Quenched free energy of a disordered three-state Potts chain in fields

Each site of an infinite chain has one of three colours. A step adds a site, with weight u, v or w for its colour, times x if it repeats the last one. Steps are independently of type A with (u, w) = (1, 4) or B with (u, w) = (6, 1), equally likely, and x = 4 and v = 1 throughout. Bound γ = lim ⟨ln Z⟩/N = −βf per step.

Bounds are rounded outwards (lower ones down, upper ones up), as are the least and greatest ratios below. Gaps come from the printed numbers.

The state is the last colour. From the old state (row) to the new (column), the transfer matrices are A = [4 1 4; 1 4 4; 1 1 16] and B = [24 1 1; 6 4 1; 6 1 4].

By Jensen, averaging Z itself bounds γ from above: (1/2)A + (1/2)B = [28 2 5; 7 8 5; 7 2 20]/2 has the characteristic polynomial 4λ³ − 112λ² + 885λ − 1890 and top eigenvalue 16.0478, so γ ≤ 2.7756. Multiplying each type's matrix by some c > 0 only adds ⟨ln c⟩ to γ, but can improve this annealed bound (Morita). Annealing shifts the types' frequencies to 0.303 and 0.697, and c = (3, 2) counters that. It gives [60 5 14; 15 20 14; 15 5 56]/2, with eigenvalue 37.6235, and subtracting (1/2) ln 3 + (1/2) ln 2 leaves γ ≤ 2.7318. Such weights on runs of 2, 3 and 4 steps give 2.7073, 2.70417 and 2.703665. From below, ln Z is convex in the entries' logarithms, so each entry may be replaced by its geometric mean: [9.7980 1 2; 2.4495 4 2; 2.4495 1 8] has eigenvalue 11.8449, and γ ≥ 2.4718.

End the product of matrices with the column e = (3, 1, 1), which doesn't change γ. A step M after the k steps W multiplies Z by a weighted mean of the ratios of WMe's components to We's, whatever came earlier. So the mean logarithms of the least and greatest ratio bound γ.
k = 0: Ae = (17, 11, 20): 17/3 to 20; Be = (74, 23, 23): 23 to 74/3. So (1/2) ln(17/3) + (1/2) ln 23 ≤ γ ≤ (1/2) ln 20 + (1/2) ln(74/3), or 2.435 ≤ γ ≤ 3.101.
k = 1: AAe = (159, 141, 348): 159/17 to 87/5; ABe = (411, 258, 465): 93/4 to 411/17; BAe = (439, 166, 193): 439/74 to 193/23; BBe = (1822, 559, 559): 559/23 to 911/37. So (1/4) ln(159/17) + (1/4) ln(93/4) + (1/4) ln(439/74) + (1/4) ln(559/23) ≤ γ ≤ (1/4) ln(87/5) + (1/4) ln(411/17) + (1/4) ln(193/23) + (1/4) ln(911/37), or 2.588 ≤ γ ≤ 2.844.
k = 2: AAAe = (2169, 2115, 5868): 723/53 to 489/29; AABe = (3762, 3303, 8109): 23.301 to 1254/53; ABAe = (2694, 1875, 3693): 898/137 to 7.942; ABBe = (10083, 6294, 11325): 755/31 to 24.533; BAAe = (4305, 1866, 2487): 9.806 to 12.887; BABe = (10587, 3963, 4584): 23.751 to 24.117; BBAe = (10895, 3491, 3572): 5.979 to 6.390; BBBe = (44846, 13727, 13727): 24.556 to 24.614. The unrounded ratios give 2.659 ≤ γ ≤ 2.758.
k = 3: AAAAe = (34263, 34101, 98172): 15.796 to 16.731; AAABe = (50787, 49410, 136809): 23.314 to 23.415; AABAe = (27423, 24966, 63657): 277/38 to 7.851; AABBe = (91926, 80559, 197577): 24.365 to 24.436; ABAAe = (29034, 21717, 45963): 10.777 to 12.446; ABABe = (64647, 44775, 87894): 23.800 to 23.997; ABBAe = (61359, 39147, 71538): 6.085 to 6.317; ABBBe = (248019, 154662, 278205): 24.565 to 24.598; BAAAe = (60039, 27342, 38601): 13.946 to 15.522; BAABe = (101700, 43893, 58311): 23.446 to 23.624; BABAe = (70224, 27357, 32811): 6.633 to 7.158; BABBe = (259611, 96999, 112092): 24.452 to 24.522; BBAAe = (107673, 35781, 37644): 9.882 to 10.539; BBABe = (262635, 83958, 85821): 24.026 to 24.107; BBBAe = (268543, 82906, 83149): 5.988 to 6.058; BBBBe = (1103758, 337711, 337711): 24.601 to 24.613. The unrounded ratios give 2.686 ≤ γ ≤ 2.725.

Gaps are relative to the plain annealed bound's excess over the last row's midpoint, 0.0720.
k | sequences | γ ≥ | γ ≤ | gap | time
3 | 16 | 2.686 | 2.725 | 54% | <0.01 s
4 | 32 | 2.697 | 2.712 | 21% | <0.01 s
5 | 64 | 2.7010 | 2.7067 | 7.9% | <0.01 s
6 | 128 | 2.7025 | 2.7048 | 3.2% | <0.01 s
7 | 256 | 2.70319 | 2.70403 | 1.2% | <0.01 s
8 | 512 | 2.70342 | 2.70375 | 0.46% | <0.01 s
10 | 2,048 | 2.703547 | 2.703595 | 0.067% | 0.01 s
12 | 8,192 | 2.7035660 | 2.7035731 | 0.0099% | 0.05 s
14 | 32,768 | 2.7035687 | 2.7035699 | 0.0017% | 0.2 s
16 | 131,072 | 2.70356917 | 2.70356933 | 0.00022% | 0.9 s

The periodic chain AB = [126 12 21; 72 21 21; 126 21 66] grows at 2.5516 per step, below γ. Long pure stretches, with eigenvalues (21 + 3√17)/2 and (29 + √409)/2, give 3.0089, above γ.